First hole band in a continuum model of twisted bilayer MoS₂ at 3°

Take a moiré period of 6.0 nm and a mass of 0.55 mₑ, rounded so that a wave p = (h, j), in reciprocal vectors 60° apart, costs 101|p|² = 101(h² + hj + j²) meV. Summing over g = (1, 0), (−1, 1), (0, −1), and with illustrative couplings, one valley's holes see −10 Σ cos(g·r + 145°) in layer 1 and −10 Σ cos(g·r − 145°) in layer 2. Tunnelling out of layer 2 multiplies by −13 Σ exp(iq·r), over q = (−1/3, −1/3), (2/3, −1/3), (−1/3, 2/3). Bloch vector k has p = k + G + K in layer 1 and k + G − K in layer 2, with K = (1/3, 1/3). G is any reciprocal vector. With bands E₁(k) ≤ E₂(k) ≤ …, bound the first one's width W and the gap Δ = min E₂ − max E₁, and test whether the band is topological.

Bounds not marked as approximate are rounded outwards (lower ones down, upper ones up), scaled squared distances up and margins down. Percentages and bounds on W and Δ come from the printed numbers.

The potential is at least −27.2 and the tunnelling at most 39 in norm, so H ≥ 101|p|² − 66.2. Using that on the waves beyond a cutoff, in the Schur complement, gives a lower matrix to set against Ritz's. At Γ and ±K, combine each wave with its turns by 120°, which takes (1, 0) to (−1, 1), and by 240°, weighted by 1, ωᵐ and ω²ᵐ, with ω = exp(2πi/3). H conserves this rotation index m, and the waves with |p|² ≤ 1/3 give these small matrices:

k | m | layer: diagonal entry | size of coupling | lowest level ≤ | with more waves
Γ | 0 | 1: 101/3 − 10 cos 145° ≈ 41.86; 2: 101/3 − 10 cos 145° ≈ 41.86 | 26 | 15.9 | [15.4, 15.5]
Γ | 1 | 1: 101/3 − 10 cos 265° ≈ 34.54; 2: 101/3 − 10 cos 265° ≈ 34.54 | 13 | 21.6 | [19.6, 19.7]
Γ | 2 | 1: 101/3 − 10 cos 25° ≈ 24.604; 2: 101/3 − 10 cos 25° ≈ 24.604 | 13 | 11.7 | [11.2, 11.3]
K | 0 | 1: 101/3 − 10 cos 145° ≈ 41.86; 2: 0 | 13√3 | −9.8 | [−10.4, −10.3]
K | 1 | 1: 101/3 − 10 cos 25° ≈ 24.604 | – | 24.7 | [20.0, 20.1]
K | 2 | 1: 101/3 − 10 cos 265° ≈ 34.54 | – | 34.6 | [29.5, 29.6]

Inversion with the layers swapped gives −K the levels of K, with the same m. In the whole zone |k| ≤ 1/√3, and one lower matrix serves for all levels below 22 if the omitted waves lie higher:

waves | omitted waves at least | upper − lower for E₁ and E₂ at the corners
24 | 101(√(13/3) − 1/√3)² − 66.2 ≈ 162 | up to about 0.073
42 | 101(√(19/3) − 1/√3)² − 66.2 ≈ 314 | up to about 0.0016

The symmetry k → −k, the rotations and a mirror with complex conjugation leave 1/12 of the zone, a triangle with corners Γ = (0, 0), M = (1/2, 0) and K = (1/3, 1/3). Cut it into cells, and let μ ≤ E₁ be the lower matrix's least eigenvalue. For any point c, μ − 101|k − c|² is concave in k, so its least value at the corners bounds the whole cell. With rounded entries, four triangles give E₁ ≥ −10.8:

corners | μ there | c | 101 × squared distance to c | least difference
Γ, M, (1/6, 1/6) | 11.2, −7.6, −4.0 | (0.4, 0.05) | 18.5, 0.8, 4.2 | −8.4
(1/6, 1/6), (1/3, 1/12), K | −4.0, −6.7, −10.4 | (0.33, 0.28) | 5.9, 3.9, 0.4 | −10.8
(1/3, 1/12), (5/12, 1/6), K | −6.7, −9.2, −10.4 | (0.33, 0.28) | 3.9, 1.1, 0.4 | −10.8
(1/3, 1/12), M, (5/12, 1/6) | −6.7, −7.6, −9.2 | (0.43, 0.15) | 2.1, 1.8, 0.1 | −9.4

From above, freeze each cell's lowest state at its centre. Its energy is convex in k, so the corners prove E₁ ≤ 14.5:

corners | frozen state's energy there
Γ, (1/4, 0), (1/12, 1/12) | 14.5, −0.7, 4.6
(1/12, 1/12), (1/4, 0), (1/6, 1/6) | 4.3, −0.3, −3.3
(1/6, 1/6), M, K | −3.3, −4.6, −9.1
(1/4, 0), M, (1/6, 1/6) | −1.2, −6.7, −2.0

E₂ is bounded from below like E₁, after adding to the lower matrix a large multiple of the projector on the centre's lowest state, which has rank one. Conversely, E₁ ≤ −10.3784 at K, E₁ ≥ 11.2954 at Γ and E₂ ≤ 9.3424 at M, so Δ ≤ −1.9530 and W ≥ 21.6738. The slack is the distance to that, as a share of it. Now bisect the worst cell repeatedly, each half keeping its parent's bound if that is better. Here the corner values and distances aren't rounded.

triangles, at most | min E₁ ≥ | max E₁ ≤ | min E₂ ≥ | W ≤ | slack | time
4 | −10.7 | 14.5 | 7.2 | 25.2 | 16% | 77 ms
16 | −10.3812 | 11.2992 | 9.3139 | 21.6804 | 0.030% | 0.4 s

So 21.6738 ≤ W ≤ 21.6804 and −1.9853 ≤ Δ ≤ −1.9530 meV. The bands overlap in energy, so these bounds don't show that band 1 is separate, or decide its Chern number.

As the bias (half of which is added to layer 1, and half taken from the last layer) varies from its 0 meV, these are the lowest state's m and the least margin by which it lies below the next:

bias | Γ | K | −K
0 | 2, by 4.1 | 0, by 30 | 0, by 30
5 | 2, by 4.3 | 0, by 34 | 0, by 26
15 | 2, by 5.3 | 0, by 42 | 0, by 18
40 | 2, by 8.7 | 0, by 63 | 0, by 3.5
80 | 2, by 10 | 0, by 91 | 1, by 8.1

So bands 1 and 2 touch at −K between 40 and 80.